The spinless Salpeter equation for two quarks of mass 0.5 GeV in a Song–Lin-type potential

In the continuum in three dimensions (ħ = c = 1, r in GeV⁻¹), H = 2√(p² + 0.25) + V(r), with V = −0.6/√r + 0.5√r. Bound the lowest level E for ℓ = 0, 1 and 2. Gaps are relative to the kinetic energy, without the rest mass.

Bounds are rounded outwards (lower ones down, upper ones up). Gaps and other percentages come from the printed numbers.

Two local substitutes for the root give lower bounds. One is Herbst's inequality, which in the sector ℓ is |p| ≥ C/r with C = 2Γ(ℓ/2 + 1)²/Γ(ℓ/2 + ½)². It's applied after √(p² + 0.25) ≥ s|p| + 0.5√(1 − s²) for any s in [0, 1]. The other uses that the square root is operator monotone: for any φ(r), 0.25 + p² ≥ M = 0.25 + φ′ + (2ℓ + 2)φ/r − φ², so H ≥ V + 2√M if M ≥ 0. From above, the root lies below each tangent (0.25 + p² + μ²)/(2μ), which gives a Schrödinger operator, and Ritz's method can take it exactly in momentum space. All bounds are proved in interval arithmetic. Brackets show the gap to the best bound on the other side.

For ℓ = 0, where the kinetic energy is about 0.371 (uncertified):
- With C = 2/π and s = 0.65, V + 1.3C/r ≥ 0.6742, with its minimum at r ≈ 1.5, and the mass adds about 0.7599, so E ≥ 1.434 (95%).
- φ = 0.4 gives M = 0.8/r + 0.09 and E ≥ 1.682 (28%), tightest at r ≈ 2.0.
- φ = 0.17 + 0.161r e^(−0.2r) gives M = 0.34/r + 0.2211 + 0.483e^(−0.2r) − 0.08694r e^(−0.2r) − 0.025921r²e^(−0.4r) and E ≥ 1.761 (6.5%), tightest at r ≈ 0.86 and 3.4.
- The best φ solves a Klein–Gordon problem: a validated node count shows 0.25 + p² ≥ max(1.7762 − V, 0)²/4, so E ≥ 1.7762 (2.4%).
- The nonrelativistic tangent μ = 0.5 adds 1 to the level of p²/0.5 + V, at most 0.86559, so E ≤ 1.8656 (24%).
- The tangent μ = 0.68 adds about 1.04765 to the level of p²/0.68 + V, at most 0.76998, so E ≤ 1.8177 (11%).
- The radial function e^(−0.52r) has ⟨V⟩ = 939√26 √π/20800 ≈ 0.40800 and ⟨p²⟩ = 0.2704, so Jensen's inequality would put its kinetic term below 1.44278. Its momentum density, ∝ p²/(p² + 0.2704)⁴, gives about 1.38161, so E ≤ 1.7897 (3.6%).
- Polynomials of 4, 6 and 8 terms times e^(−r) give E ≤ 1.785139, 1.784966 and 1.784965 (1.4 s).
So 1.7762 ≤ E ≤ 1.784965, a gap of 2.4%. The last Ritz step gained under 0.1% of that.

For ℓ = 1, where the kinetic energy is about 0.410 (uncertified):
- With C = π/2 and s = 0.68, V + 1.36C/r ≥ 1.2248, with its minimum at r ≈ 3.4, and the mass adds about 0.7332, so E ≥ 1.958 (52%).
- φ = 0.5 gives M = 2/r and E ≥ 2.111 (15%), tightest at r ≈ 4.5.
- φ = 0.5 − 0.42e^(−0.5r) gives M = 2/r − 1.68e^(−0.5r)/r + 0.63e^(−0.5r) − 0.1764e^(−r) and E ≥ 2.148 (5.9%), tightest at r ≈ 4.4.
- The best φ gives E ≥ 2.1686 (0.89%).
- The nonrelativistic tangent μ = 0.5 adds 1 to the level of p²/0.5 + V, at most 1.25582, so E ≤ 2.2559 (21%).
- The tangent μ = 0.7 adds about 1.05714 to the level of p²/0.7 + V, at most 1.13796, so E ≤ 2.1951 (6.5%).
- The radial function r e^(−0.53r) has ⟨V⟩ ≈ 0.75977 and ⟨p²⟩ = 0.2809, so Jensen's inequality would put its kinetic term below 1.45726. Its momentum density, ∝ p⁴/(p² + 0.2809)⁶, gives about 1.41781, so E ≤ 2.1776 (2.2%).
- Polynomials of 4, 6 and 8 terms times r e^(−0.8r) give E ≤ 2.172250, 2.172250 and 2.172250 (1.3 s).
So 2.1686 ≤ E ≤ 2.172250, a gap of 0.89%. The last Ritz step gained under 0.1% of that.

For ℓ = 2, where the kinetic energy is about 0.451 (uncertified):
- With C = 8/π and s = 0.71, V + 1.42C/r ≥ 1.5724, with its minimum at r ≈ 5.2, and the mass adds about 0.7042, so E ≥ 2.276 (36%).
- φ = 0.5 gives M = 3/r and E ≥ 2.393 (10%), tightest at r ≈ 5.7.
- φ = 0.12 + 0.114r e^(−0.1r) gives M = 0.72/r + 0.2356 + 0.798e^(−0.1r) − 0.03876r e^(−0.1r) − 0.012996r²e^(−0.2r) and E ≥ 2.427 (2.5%), tightest at r ≈ 1.8 and 7.0.
- The best φ gives E ≥ 2.4359 (0.48%).
- The nonrelativistic tangent μ = 0.5 adds 1 to the level of p²/0.5 + V, at most 1.53050, so E ≤ 2.5305 (21%).
- The tangent μ = 0.72 adds about 1.06722 to the level of p²/0.72 + V, at most 1.38974, so E ≤ 2.4570 (4.7%).
- The radial function r² e^(−0.55r) has ⟨V⟩ ≈ 0.98739 and ⟨p²⟩ = 0.3025, so Jensen's inequality would put its kinetic term below 1.48661. Its momentum density, ∝ p⁶/(p² + 0.3025)⁸, gives about 1.45562, so E ≤ 2.4431 (1.6%).
- Polynomials of 4, 6 and 8 terms times r² e^(−0.8r) give E ≤ 2.438075, 2.438073 and 2.438073 (1.4 s).
So 2.4359 ≤ E ≤ 2.438073, a gap of 0.48%. The last Ritz step gained under 0.1% of that.

The step from ℓ = 0 to ℓ = 1 is therefore between 0.383 and 0.397 GeV.